Branching on symmetry in a 2-RDM bound: the π and unpaired electrons of the radical [CH]=C1C=C1

The radical C₄H₃ (SMILES [CH]=C1C=C1, with its heavy atoms numbered from the left). Bond lengths in Å: C1–C2 1.26; C3–C4 1.31. We keep 5 electrons in 5 localized ROHF/6-31G orbitals of the doublet, and freeze the other 22. Filled in the mean field: 1 = π(C3–C4), 2 = π(C1–C2). Half filled: 3 = sp(C1). Empty: 4 = π*(C3–C4), 5 = π*(C1–C2).

H = Σ h_pq E_pq + ½ Σ (pq|rs)(E_pq E_rs − δ_qr E_ps), where E_pq = a_p†a_q + b_p†b_q, and a and b annihilate up and down electrons. Our bounds are for this finite model, defined by these rounded integrals, with h_pq = h_qp, (pq|rs) = (qp|rs) = (rs|pq) and all others zero. All energies are in millihartree.
h11 = −1580, h22 = −1737, h33 = −1589, h44 = −1240, h55 = −1411, h12 = −105, h14 = 7, h15 = 83, h24 = −2, h25 = 27, h45 = −5
(11|11) = 442, (11|22) = 248, (11|33) = 214, (11|44) = 460, (11|55) = 288, (22|22) = 470, (22|33) = 412, (22|44) = 234, (22|55) = 466, (33|33) = 531, (33|44) = 207, (33|55) = 402, (44|44) = 502, (44|55) = 275, (55|55) = 493
(12|12) = 9, (13|13) = 3, (14|14) = 136, (15|15) = 30, (23|23) = 19, (24|24) = 1, (25|25) = 133, (34|34) = 3, (35|35) = 18, (45|45) = 14
(11|12) = 9, (11|14) = −1, (11|15) = 43, (11|24) = −3, (11|25) = −62, (11|45) = −2, (22|12) = 10, (22|14) = −2, (22|15) = −57, (22|24) = 4, (22|25) = 12, (33|12) = −10, (33|14) = −2, (33|15) = −43, (33|24) = 3, (33|25) = 88, (33|45) = 2, (44|12) = 6, (44|15) = 55, (44|24) = −4, (44|25) = −60, (44|45) = −2, (55|12) = 18, (55|14) = −3, (55|15) = −55, (55|24) = 3, (55|25) = −21, (55|45) = −1
(12|14) = −2, (12|15) = −7, (12|25) = −31, (12|45) = −1, (13|23) = −3, (13|35) = −3, (14|24) = −7, (14|45) = 42, (15|24) = −2, (15|25) = −1, (23|35) = 17, (24|25) = 1, (24|45) = −3, (25|45) = 2, (34|35) = 1

We want a narrow window on the energy E of the lowest doublet. Does symmetry help more than further positivity conditions? The variational 2-RDM (two-electron reduced density matrix) lower bound, or bootstrap, is a semidefinite program. Its unknowns are the one- and two-body moments (expectation values), and it minimizes ⟨H⟩ under conditions that the true state meets. The moments that it finds, the minimizer, need not be those of any state. They can be taken real, and averaged over spin rotations and the changes of orbitals' signs that leave H unchanged. For an open shell, averaging over rotations makes the program smaller but the bound weaker. We start with the sum rules ⟨N⟩ = 5, ⟨E_pq N⟩ = 5⟨E_pq⟩ and ⟨S²⟩ = ¾, and with ⟨O†O⟩ ≥ 0 for every O that removes two electrons (the P condition), adds two (Q) or moves one (G). Our plan from the start is to branch on a symmetry. In the first step we compare that with some cheap conditions, and then we set a target for the gap. At each later step we try further conditions, going on to larger ones, up to a limit, if none gains much. We shortlist them by their results, and from that list keep the cheapest that meets the target, or else the cheapest that gains at least nine tenths as much as the best.

For orbital 1, say, α1 = a1†a1, β1 = b1†b1, α1′ = 1 − α1, n1 = E11, m1 = 2 − n1, q1 = n1 − 1, S1 is its spin, and s1 projects on single occupation. A configuration lists the number of electrons in each orbital. The upper bound comes from a trial state, here the lowest doublet eigenvector, at −5160.544. Its main configurations, with their weights rounded down, are 22100 92.1%, 02120 3.7%, 20102 2.8%, 21101 0.76%, 11120 0.19%, 00122 0.10%. Numbers are computed in floating point unless they are called proved. Proved bounds are rounded outwards. Unproved energies and gains can be off by 1 in their last digit, as we round them so that they add up. Working uses the printed numbers, an expectation value given without working uses the unrounded moments, and a 0 may be a small number rounded.

Step 1. P, Q and G give −5164.368, which leaves a gap of 3.824. We show a few of the moments, rounded, in units of 10⁻⁴. We mostly pick ones that differ a lot from the trial state's, or that a test below depends on.
moment | meaning | trial state | minimizer
q3 | excess electrons in sp(C1) | 0 | 60
m1n5 | holes in π(C3–C4) times electrons in π*(C1–C2) | 82 | 410
m1q3 | holes in π(C3–C4) times excess electrons in sp(C1) | 0 | −110
n4n5 | electrons in π*(C3–C4) times electrons in π*(C1–C2) | 58 | 342
S2·S3 | spin correlation of π(C1–C2) and sp(C1) | −15 | 66
E52 | an electron from π(C1–C2) to π*(C1–C2) | −278 | −243
E52² | a pair from π(C1–C2) to π*(C1–C2) | −3353 | −3569
Against the trial state, the minimizer changes the terms of H that move no electrons by +7.25. Among the others, it saves most on moving a pair from π(C1–C2) to π*(C1–C2) (−2.88), then an electron from π(C1–C2) to π*(C1–C2) (−2.64), then an electron from π(C3–C4) to π*(C1–C2) (−2.32).

To find the numbered tests, we scan thousands of simple inequalities at the minimizer, and pick a few that it breaks, favouring short ones with a large estimated gain.

(1) An orbital that is empty or doubly occupied acts as a spin ½ (Anderson's pseudospin), which adding a pair flips. W = ¼[(n1 − 1)(n3 − 1) + (E13² + E31²)] is a product of the pseudospins of π(C3–C4) and sp(C1). It is ¼ or −¾ if neither is singly occupied, and otherwise 0. So W ≤ ¼(1 − s3).
⟨¼(1 − s3) − W⟩ = ⟨¼ − ¼ q3 − ¼ s3 + ¼ m1q3 − ½ E31²⟩ = 2500 − ¼(60) − ¼(9933) + ¼(−110) − ½(2) = −26.75, which is impossible. The trial state gives 0.

Erdahl's T1 condition is ⟨O†O + OO†⟩ ≥ 0 for any sum O of products of three annihilators. The three-body terms cancel. T2 is like T1, but for products of a creator followed by two annihilators. T2′ extends T2 by letting each of its two squares add its own single annihilators, on any of the same orbitals, to O. Braces limit O to some orbitals. Doublet or quartet limits O to that spin. We can ask that a few orbitals have a positive reduced density matrix, with only the electron numbers and spins that the other orbitals can complete. Its higher moments are new unknowns, shared with any other condition on those orbitals.
A condition's cost is its number of Lagrange multipliers: one for an equation or inequality, and r(r + 1)/2 for each spin block with r rows, which makes 1000 for P, Q and G. Its least eigenvalue is that of its matrix at the current minimizer, in the moments' units, with a row for each distinct product of operators. Its gain is the rise in the bound when we add it and solve again. A density matrix has a row for each allowed state. Higher moments are chosen to make the least eigenvalue as large as possible, even where kept conditions share them.
To search for good orbitals for a type of condition, we estimate the gains of many choices, solve with up to three of the most promising, and list the best. Other candidates may just take the orbitals of a numbered test. In all we solve with 10 conditions, and list 6.
condition | cost | least eigenvalue | gain
density matrix of {1,3} | 15 | −13 | 0.050
(1) for every choice of orbitals | 20 | – | 0.050
T1 on {1,4,5} | 37 | −36 | 0.624
quartet T2 on {1,2,4} | 45 | −35 | 0.386
T2′ on {1,2} | 81 | −34 | 0.156
density matrices of {1,2,5} and {2,3,5} | 206 | −15 | 2.841

Now consider symmetry. Every term of H changes the number of electrons in {3} by an even amount, so an eigenstate can be taken to have a definite parity there, which is that of the number of singly occupied orbitals.
{3} is odd in the trial state, which requires −1 + s3 = 0. The minimizer has ⟨−1 + s3⟩ = −10000 + 9933 = −67, which shows that it mixes in the other parity.

We can add the density matrix of such a set with both parities, or branch: solve once with only its even states and once with only its odd ones, and take the lower of the two bounds.
orbitals | both parities | even | odd | gain
{3} | −5164.368 | −5051.898 | −5163.506 | 0.862
As planned, we branch on {3}, which gains less than the best of the conditions above, even though we put a low cap on their cost. Adding all of T1 instead would gain 3.463 at a cost of 875. The even branch is already above the trial state, so only the odd one needs more work, and its gap is 2.962. We set a target of 0.3. From now on, a density matrix keeps only the states that can occur in that branch.

Step 2.
moment | meaning | trial state | minimizer
m2 | holes in π(C1–C2) | 700 | 788
m2n5 | holes in π(C1–C2) times electrons in π*(C1–C2) | 1270 | 1441
n4n5 | electrons in π*(C3–C4) times electrons in π*(C1–C2) | 58 | 329
S2·S3 | spin correlation of π(C1–C2) and sp(C1) | −15 | 99
E52² | a pair from π(C1–C2) to π*(C1–C2) | −3353 | −3547

(2) Let T = S2 + S3, the spin of π(C1–C2) and sp(C1), and R = S − T. They must couple to spin ½, so T·S = ½(S² + T² − R²) is 0 if T² = 0, and otherwise has these ranges: T² = ¾, −¼ to ¾; T² = 2, −½ to 1. So 3 + T² − 5 T·S ≥ 0.
⟨T²⟩ = ⟨¾ s2 + ¾ s3 + 2 S2·S3⟩ = ¾(100) + ¾(10000) + 2(99) = 7773
⟨T·R⟩ = ⟨S1·S2 + S2·S4 + S2·S5 + S1·S3 + S3·S4 + S3·S5⟩ = −20 + (−26) + 8 + (−13) + (−57) + (−53) = −161
With T·S = T² + T·R, ⟨3 + T² − 5 T·S⟩ = ⟨3 − 4 T² − 5 T·R⟩ = 30000 − 4(7773) − 5(−161) = −287, which is impossible. The trial state gives 140.

(3) X = α2′ + α3 − β5 takes integer values, so X(X − 1) ≥ 0.
⟨½X(X − 1)⟩ = ⟨β5 + α2′α3 − α2′β5 − α3β5⟩ = 381 + 164 − 363 − 208 = −26, which is impossible. The trial state gives 11.4.

(4) The spin of sp(C1) can couple to π(C1–C2) only while that holds one electron, and S2·S3 is −¾ in a singlet and ¼ in a triplet. So S2·S3 ≤ ¼ s2.
⟨¼ s2 − S2·S3⟩ = ¼(100) − 99 = −74, which is impossible. The trial state gives 41. Mixing in 74/115 ≈ 64% of the trial state would repair it, so alone it can close at most that much of the gap.

Three sets in braces give the orbitals for each of O's three factors.
We solve with 15 conditions, and list 10.
condition | cost | least eigenvalue | gain
(4) alone | 1 | – | 0.094
(2) for every choice of orbitals | 10 | – | 0.127
(4) for every choice of orbitals | 20 | – | 0.095
density matrix of {2,3,5} | 25 | −32 | 0.676
quartet T2 on {1,2,4} | 45 | −41 | 0.307
(3) for every choice of orbitals | 60 | – | 0.074
density matrices of {1,2,5} and {2,3,5} | 116 | −32 | 2.336
density matrix of {1,2,3,5} | 171 | −11 | 2.733
T1 on {3,4}{1,2,5}{1,2,5} | 192 | −186 | 1.933
T1 on {1,2,3,5} | 220 | −186 | 1.780
We keep the density matrix of {1,2,3,5}, and the gap falls to 0.229.

That meets the target. Without branching, the same addition and the density matrix of {3} with both parities would leave 0.238. For comparison, the odd branch would leave 0.329 with all of T1 at a cost of 875, or 0.014 with all of T2′ at a cost of 10455.

For the member of the multiplet with Sz = S, which S₊ annihilates, instead of the average over rotations, P, Q and G alone would cost 2795 and leave an energy gap of 1.204.

For the conditions that we kept, the Lagrange multipliers write H as a constant plus terms with nonnegative expectation values (a sum-of-squares certificate, too long to print). Rounding them and the trial state, checking in exact arithmetic and rounding the result outwards proves that the even branch is at least −5051.898, and that −5160.774 ≤ E ≤ −5160.543.
Evaluating the certificate in the trial state shows where the remaining gap is, rounded so as to add up: 0.046 in P, 0.003 in Q, 0.145 in G and 0.035 in the density matrix of {1,2,3,5}. The other condition has under 0.001.